Casimir bounds for Ni₅Cr₅ as a 10-site fragment of the body-centred cubic lattice

Sites 1, 3, 6, 7, 9 are Ni²⁺ (s = 1); sites 2, 4, 5, 8, 10 are Cr³⁺ (s = 3/2). H = Σ J Sᵢ·Sⱼ over 13 bonds (model values, cm⁻¹):
J = 8 on 1–2, 2–6, 2–7, 3–8, 4–8, 4–9, 5–8, 5–9, 8–10, 9–10
J = 4 on 1–3, 3–6, 3–7
Bound E₀, the lowest of its 248,832 energies, by splitting H into solvable pieces.

Bounds are rounded outwards (lower ones down, upper ones up). Gaps, the slack and its shares come from the printed numbers.

If H is a sum of pieces, E₀ is at least the sum of their lowest eigenvalues. S(A) sums the spins on the sites A, so S(A)² = Σ s(s+1) + 2Σ Sᵢ·Sⱼ. Two such spins of sizes a and b, coupled to c (written a ⊗ b → c), have S(A)·S(B) = [c(c+1) − a(a+1) − b(b+1)]/2. Images are under the 36 symmetries generated by (5 10), (4 5), (6 7) and (1 6).

Minimizing each bond, E₀ ≥ −7×8×1×(3/2 + 1) − 3×4×1×(1 + 1) − 3×8×(3/2)×(3/2 + 1) = −254. That would need S₈·S(3,4,5,10) = −2.5 − 3×3.75 = −13.75, below its minimum −9.75.

A star is a site with some of its neighbours. A linear program shares the couplings among stars:
  8 S₈·S(3,4,5,10) ≥ −8×(3/2)×(11/2 + 1) = −78
  8 S₂·S(1,6,7) ≥ −8×(3/2)×(3 + 1) = −48
  4 S₃·S(1,6,7) ≥ −4×1×(3 + 1) = −16
  8 S₉·S(4,5,10) ≥ −8×1×(9/2 + 1) = −44
So E₀ ≥ −78 − 48 − 16 − 44 = −186. Bicliques such as S(2,3)·S(1,6,7) gain nothing.

Any state's mean energy bounds E₀ from above. A collinear state with 2, 3, 4, 5, 10 down satisfies every bond and gives −3×18 − 7×12 − 3×4 = −150. In a coupled state Sᵢ acts as gᵢS(A) (projection theorem), with g = 1 at first. Joining A to B adds the energy K times the product S(A)·S(B), where K = Σ J gᵢgⱼ over the bonds between them:
  Align S(1,6,7) to 3: g = 1/3.
  Align S(4,5,10) to 9/2: g = 1/3.
  S(4,5,10) with S₉, 9/2 ⊗ 1 → 7/2: product (15.75 − 24.75 − 2)/2 = −5.5, K = 3×8×(1/3) = 8, energy −44; g scales by (24.75 − 5.5)/15.75 = 11/9 and −2/9.
  S₃ with S(4,5,9,10), 1 ⊗ 7/2 → 9/2: product (24.75 − 2 − 15.75)/2 = 3.5, K = 0, energy 0; g scales by (2 + 3.5)/24.75 = 2/9 and 7/9.
  S(3,4,5,9,10) with S₈, 9/2 ⊗ 3/2 → 3: product (12 − 24.75 − 3.75)/2 = −8.25, K = 8×(2/9) + 3×8×(77/243) = 760/81, energy −2090/27; g scales by (24.75 − 8.25)/12 = 11/8 and −3/8.
  S(1,6,7) with S₂, 3 ⊗ 3/2 → 3/2: product (3.75 − 12 − 3.75)/2 = −6, K = 3×8×(1/3) = 8, energy −48; g scales by (12 − 6)/3.75 = 8/5 and −3/5.
  S(1,2,6,7) with S(3,4,5,8,9,10), 3/2 ⊗ 3 → 3/2: product (3.75 − 3.75 − 12)/2 = −6, K = 3×4×(11/36)×(8/15) = 88/45, energy −176/15.
So E₀ ≤ −44 − 2090/27 − 48 − 176/15 < −181.14, with S = 3/2.

method | certified E₀ | relative gap to −183.18
13 bonds | ≥ −254.00 | 39%
+ 36 stars | ≥ −186.00 | 1.5%
+ 8 bicliques | ≥ −186.00 | 1.5%
+ mixtures of S(A)², S(B)², S(A)·S(B) (0.4 s) | ≥ −186.00 | 1.5%
SDP, ⟨O†O⟩ ≥ 0 for O linear in the spins (17 moments, <0.1 s) | ≥ −267.37 | 46%
SDP, O quadratic (213 moments, 0.1 s) | ≥ −183.30 | 0.066%
collinear | ≤ −150.00 | 18%
coupled | ≤ −181.14 | 1.1%
matrix-product state (13 multiplets kept, S = 3/2, 0.6 s) | ≤ −183.18 | 0

Uncertified ⟨Sᵢ·Sⱼ⟩, averaged over images, in the matrix-product state (coupled state in brackets): −2.00 (−2.00) on 1–2, −1.21 (−0.98) on 1–3, −1.56 (−1.83) on 3–8, −2.68 (−2.61) on 4–8, −1.83 (−1.83) on 4–9. The last split's slack, −183.18 + 186 = 2.82, divides among its pieces by how far their means in that state (from unrounded correlations) exceed their minima:
piece | mean | minimum | share with images
4 S₃·S(1,6,7) | −14.51 | −16 | 53%
8 S₈·S(3,4,5,10) | −76.82 | −78 | 42%
8 S₂·S(1,6,7) | −47.90 | −48 | 4%
8 S₉·S(4,5,10) | −43.950 | −44 | 2%
Rounding makes the shares total 101%.